The electron repulsion of diformamide from energy bounds alone

Diformamide, C₂H₃NO₂, is the planar all-trans zigzag O–CH–NH–CH–O, numbered 1 to 5 in that order. Its chain bonds lie in the yz plane at ±30° to +y, with the even atoms towards +z, and all its angles are 120°. Its bonds, and their symmetric copies, are O1–C2 = 1.21, C2–N3 = 1.39, C–H = 1.09 and N–H = 1.01 Å. Ĥ is the Coulomb Hamiltonian of 6 π electrons (32 more are frozen) in 5 orbitals: π₁² π₂² π₃² of Hartree–Fock (RHF) in cc-pVDZ, and the 2 virtual π combinations closest to the STO-3G space. Its rounded integrals define a finite-basis problem, not the continuum one. Energies are in mEh, with totals counted from E(RHF) = −281.688 Eh. The Fock levels are π₁ −627 (37% on N3), π₂ −545 (32% each on O1 and O5), π₃ −429 (47% on N3), π₄ 202 (32% each on C2 and C4) and π₅ 291 (30% each on C2 and C4). Percentages are uncertified weights of orbitals on atoms and, below, of vectors in excitations i → a of the RHF determinant (only the largest are listed).

ψ is the lowest of 28 ¹A₁ states (in C₂v), and A is the electron repulsion, Σ1/r_ij over pairs of the 6 active electrons (in Eh). Operators are projected on these states. Enclose ⟨A⟩ in ψ from the concavity of the lowest energy of Ĥ + λA, using a sharp floor under the second level and these trial states, found anew at each λ in fixed orbitals: Ritz vectors in the Hartree–Fock determinant's Krylov spaces. Bounds are rounded outwards. Widths are taken from the printed bounds; other table entries, intermediate steps and diagnostics use unrounded values.

As exceptions, the worked example's bounds on ⟨A⟩, its δ, each λ* and ratios quoted in the text come from the printed numbers. The Ritz bound U is rounded up, and Temple's L down.

The RHF value is 4.37. A's spectrum lies between A₋ = 4.15 and A₊ = 5.95. With ψ as a trial state, the lowest ¹A₁ level of Ĥ + λ(A − 4.37) obeys E₀(λ) ≤ E₀(0) + λ(⟨A⟩ − 4.37). So ⟨A⟩ is enclosed by a Ritz bound U ≥ E₀(0) and Temple's L = E − σ²/(β − E) ≤ E₀(±λ), where E and σ are a trial state's mean energy and spread. β is the second level (at λ = 0, 61% π₃ → π₅) rounded down, and is proved by an untimed Cholesky factorization after lifting the lowest state. λ is in mEh per Eh.

Krylov 4 (4 functions) has U = −50.407. At λ = 100, L = −59.0405 − 15.128²/(390 + 59.0405) ≈ −59.551, so ⟨A⟩ ≥ 4.37 + (−59.551 + 50.407)/100 ≈ 4.278. At λ = −100, L = −42.5043 − 13.128²/(402 + 42.5043) ≈ −42.893, so ⟨A⟩ ≤ 4.37 + (−50.407 + 42.893)/100 ≈ 4.295.
λ | E | σ | β | L | ⟨A⟩
−500 | −19.701 | 10.2 | 393 | −19.951 | ≤ 4.310
−200 | −35.398 | 12.4 | 405 | −35.746 | ≤ 4.297
−100 | −42.504 | 13.1 | 402 | −42.893 | ≤ 4.295
−50 | −46.360 | 13.6 | 400 | −46.772 | ≤ 4.298
−20 | −48.766 | 13.8 | 398 | −49.194 | ≤ 4.310
0 | −50.407 | 14.0 | 397 | −50.847 | –
20 | −52.077 | 14.2 | 396 | −52.529 | ≥ 4.263
50 | −54.636 | 14.5 | 393 | −55.109 | ≥ 4.275
100 | −59.040 | 15.1 | 390 | −59.551 | ≥ 4.278
200 | −68.347 | 16.5 | 381 | −68.955 | ≥ 4.277
500 | −99.826 | 22.7 | 348 | −100.974 | ≥ 4.268

Summed over excited states, the uncertified curvature −E₀″(0) is χ = 2×0.0435²/448 (61% π₃ → π₅) + 2×0.0704²/578 (36% π₁ → π₅) + 2×0.0462²/661 (33% π₁ → π₅) + 2×0.131²/1035 (26% π₁ π₂ → π₄ π₅) + … ≈ 7.35×10⁻⁵. If the uncertainty δ = U − L(0) = 0.440 and χ stayed constant, ±λ would give a width of 2δ/λ + χλ, which is least, 0.016, at λ* = √(0.880/(7.35×10⁻⁵)) ≈ 110. Of the actual 0.017, rounding aside, about 45% comes from curvature, 35% from the errors of L and the rest from the error of U. Upper bounds E cannot replace L: doing so at λ = ±2 would claim [4.28714, 4.28729], and miss the true 4.28704.

For each trial space, trying round λ in a range set by λ*, the excitation gap and A's spread, and with the width in units of 0.0816, the distance from RHF's 4.3686 to the uncertified true 4.2870:
trial | dimension | ms each | δ | λ* | best λ tried | lower | upper | width
RHF | 1 | <0.1 | 120 | 1800 | 500, −1000 | A₋ | 4.41 | 3.2
Krylov 2 | 2 | 0.2 | 9.7 | 510 | ±500 | 4.222 | 4.320 | 1.2
Krylov 4 | 4 | 0.4 | 0.44 | 110 | ±100 | 4.278 | 4.295 | 0.21
Krylov 6 | 6 | 0.5 | 0.0044 | 11 | ±10 | 4.2862 | 4.2879 | 0.021
Krylov 8 | 8 | 0.6 | 0.00013 | 1.9 | ±2 | 4.28689 | 4.28718 | 0.0036

From Krylov 4 to Krylov 8, δ shrinks 3400-fold and the width 59-fold. The RHF value, 4.368551, is first excluded by Krylov 2, and Krylov 8 proves that correlation in this space lowers ⟨A⟩ by 0.08137 to 0.08167 Eh.

Varying O1–C2, with new orbitals but λ kept near its best value above, Krylov 8 gives:
O1–C2 | RHF value | β − U | δ | λ | lower | upper
1.10 Å | 4.508 | 514 | 6.7×10⁻⁵ | ±1 | 4.43325 | 4.43347
1.21 Å | 4.369 | 448 | 0.00013 | ±2 | 4.28689 | 4.28718
1.30 Å | 4.266 | 386 | 0.00030 | ±2 | 4.18029 | 4.18075
1.50 Å | 4.071 | 290 | 0.0018 | ±5 | 3.9855 | 3.9867

So ⟨A⟩ falls at each step from 1.10 Å to 1.50 Å.